Building a superpotential for a cored logarithmic potential in two dimensions, one function at a time

In the continuum in two dimensions, H = −∇² + V(r) (ħ = 1, mass ½), with V(r) = 2 ln(1 + r²). Bound the lowest level E with m = 0 and with |m| = 1 by factorizing H. Errors are relative to the kinetic energy.

Bounds are rounded outwards (lower ones down, upper ones up). Errors come from the printed numbers, unless stated otherwise.

For m = 0 and any φ(r), let A = d/dr − 1/(2r) + φ. On reduced radial functions H = A†A + L, where L = V + φ′ + φ/r − φ², so E ≥ inf L (Barta), as A†A ≥ 0. If the solution of Au = 0 has a finite norm and energy, it gives the upper bound ⟨L⟩. Maximizing inf L is a convex problem. Of 27 candidate terms, each step adds the one that does best and can be rounded and proved in interval arithmetic, with near ties going to the shorter formula. A few of the others, picked by rank, are compared with it, using unrounded and uncertified optima. The tables give each step's bounds, L at a few radii, and the time to round and prove the lower bound. Errors are measured from the middle of the node count's interval.

1. Alone, r/√(4 + r²) leaves an error of 6.7%. Using r/(4 + r²) instead would make it 2.5 times as large, and using r e^(−0.25r²) instead would make it 3.8 times as large. With φ = 2.11r/√(4 + r²), L = 2 ln(1 + r²) + 4.22/√(4 + r²) − 4.4521r²/(4 + r²) − 2.11r²/(4 + r²)^(3/2) ≥ 2.11, tightest at r ≈ 0 and 1.9. Here u = √r exp(−2.11√(4 + r²)).
2. Adding r/(1 + r²) removes 81% of the error. That gain would be 99% as large with r/√(0.25 + r²), 71% with e^(−0.5r) and under 1% with 1/r. With φ = 1.98r/√(4 + r²) + 0.09r/(1 + r²), L = 2 ln(1 + r²) + 3.96/√(4 + r²) + 0.18/(1 + r²) − 3.9204r²/(4 + r²) − 0.3564r²/((1 + r²)√(4 + r²)) − 1.98r²/(4 + r²)^(3/2) − 0.1881r²/(1 + r²)² ≥ 2.157, tightest at r ≈ 1.3. Here u = √r (1 + r²)^(−0.045) exp(−1.98√(4 + r²)).
3. Adding r e^(−0.25r²) removes 64% of the error. That gain would be 78% as large with r/(4 + r²), under 1% with 1/√r and under 1% with a constant. With φ = 2.1r/√(4 + r²) + 0.12r/(1 + r²) − 0.0809r e^(−0.25r²), φ′ = 8.4/(4 + r²)^(3/2) − 0.12(1 + r)(r − 1)/(1 + r²)² + 0.04045(r² − 2)e^(−0.25r²) and L ≥ 2.1638, tightest at r ≈ 0.65 and 1.6.
4. Adding r/√(1 + r²) removes 83% of the error. That gain would be 99% as large with r/(4 + r²). With φ = 1.69r/√(4 + r²) − 0.106r/(1 + r²) − 0.1362r e^(−0.25r²) + 0.48072r/√(1 + r²), φ′ = 6.76/(4 + r²)^(3/2) + 0.106(1 + r)(r − 1)/(1 + r²)² + 0.0681(r² − 2)e^(−0.25r²) + 0.48072/(1 + r²)^(3/2) and L ≥ 2.16704, tightest at r ≈ 0, 0.75 and 1.9.

A validated node count gives 2.1676957 < E < 2.1676958, with a kinetic energy near 0.855.
step | lower | error | upper | error | L(0.07) | L(0.42) | L(0.88) | L(1.5) | L(3) | time
1 | 2.11 | 6.7% | 2.16781 | 0.013% | 2.112 | 2.158 | 2.199 | 2.139 | 2.288 | 20 ms
2 | 2.157 | 1.3% | 2.16823 | 0.062% | 2.160 | 2.159 | 2.160 | 2.161 | 2.521 | 50 ms
3 | 2.1638 | 0.46% | 2.167749 | 0.0062% | 2.1777 | 2.1668 | 2.1652 | 2.1642 | 2.3009 | 80 ms
4 | 2.16704 | 0.077% | 2.167708 | 0.0014% | 2.16705 | 2.16715 | 2.16709 | 2.16754 | 2.2245 | 0.2 s

Refitting without one term multiplies the final unrounded error by 26 (r/√(4 + r²)), 3.2 (r/(1 + r²)), 12 (r e^(−0.25r²)) and 5.7 (r/√(1 + r²)).

For |m| = 1, L = V + φ′ + 3φ/r − φ².

1. Alone, r/√(4 + r²) leaves an error of 4.6%. Using r e^(−0.2r) instead would make it 1.1 times as large, and using r/(4 + r²) instead would make it 4.8 times as large. With φ = 1.89r/√(4 + r²), L = 2 ln(1 + r²) + 7.56/√(4 + r²) − 3.5721r²/(4 + r²) − 1.89r²/(4 + r²)^(3/2) ≥ 3.768, tightest at r ≈ 2.2. Here u = r^(3/2) exp(−1.89√(4 + r²)).
2. Adding e^(−2r) removes 53% of the error. That gain would be 95% as large with r/(0.25 + r²). With φ = 1.83r/√(4 + r²) + 0.06e^(−2r), L = 2 ln(1 + r²) + 7.32/√(4 + r²) − 3.3489r²/(4 + r²) − 1.83r²/(4 + r²)^(3/2) + 0.18e^(−2r)/r − 0.12e^(−2r) − 0.2196r e^(−2r)/√(4 + r²) − 0.0036e^(−4r) ≥ 3.801, tightest at r ≈ 1.8. Here u = r^(3/2) exp(0.03e^(−2r) − 1.83√(4 + r²)).
3. Adding r e^(−0.2r) removes 38% of the error. That gain would be 85% as large with r/√(25 + r²). With φ = r/√(4 + r²) + 0.1e^(−2r) + 0.455r e^(−0.2r), φ′ = 4/(4 + r²)^(3/2) − 0.2e^(−2r) + 0.091(5 − r)e^(−0.2r) and L ≥ 3.812, tightest at r ≈ 0.80 and 2.2.

A validated node count gives 3.830089 < E < 3.830090, with a kinetic energy near 1.34.
step | lower | error | upper | error | L(0.4) | L(0.96) | L(1.6) | L(2.3) | L(4) | time
1 | 3.768 | 4.6% | 3.83082 | 0.055% | 3.830 | 3.886 | 3.809 | 3.771 | 4.161 | 20 ms
2 | 3.801 | 2.2% | 3.8319 | 0.14% | 3.851 | 3.820 | 3.806 | 3.829 | 4.297 | 40 ms
3 | 3.812 | 1.3% | 3.83048 | 0.029% | 3.965 | 3.819 | 3.825 | 3.814 | 4.104 | 50 ms

At step 3 the dual optimum (uncertified), the lowest-energy distribution that these terms can't rule out, puts probabilities 0.38 and 0.62 at r ≈ 0.796 and 2.12. Its ⟨r⟩ ≈ 1.62 and ⟨V⟩ ≈ 2.49 compare with the true 1.62 and 2.49.

These factorizations alone put the excitation energy between 1.644 and 1.664.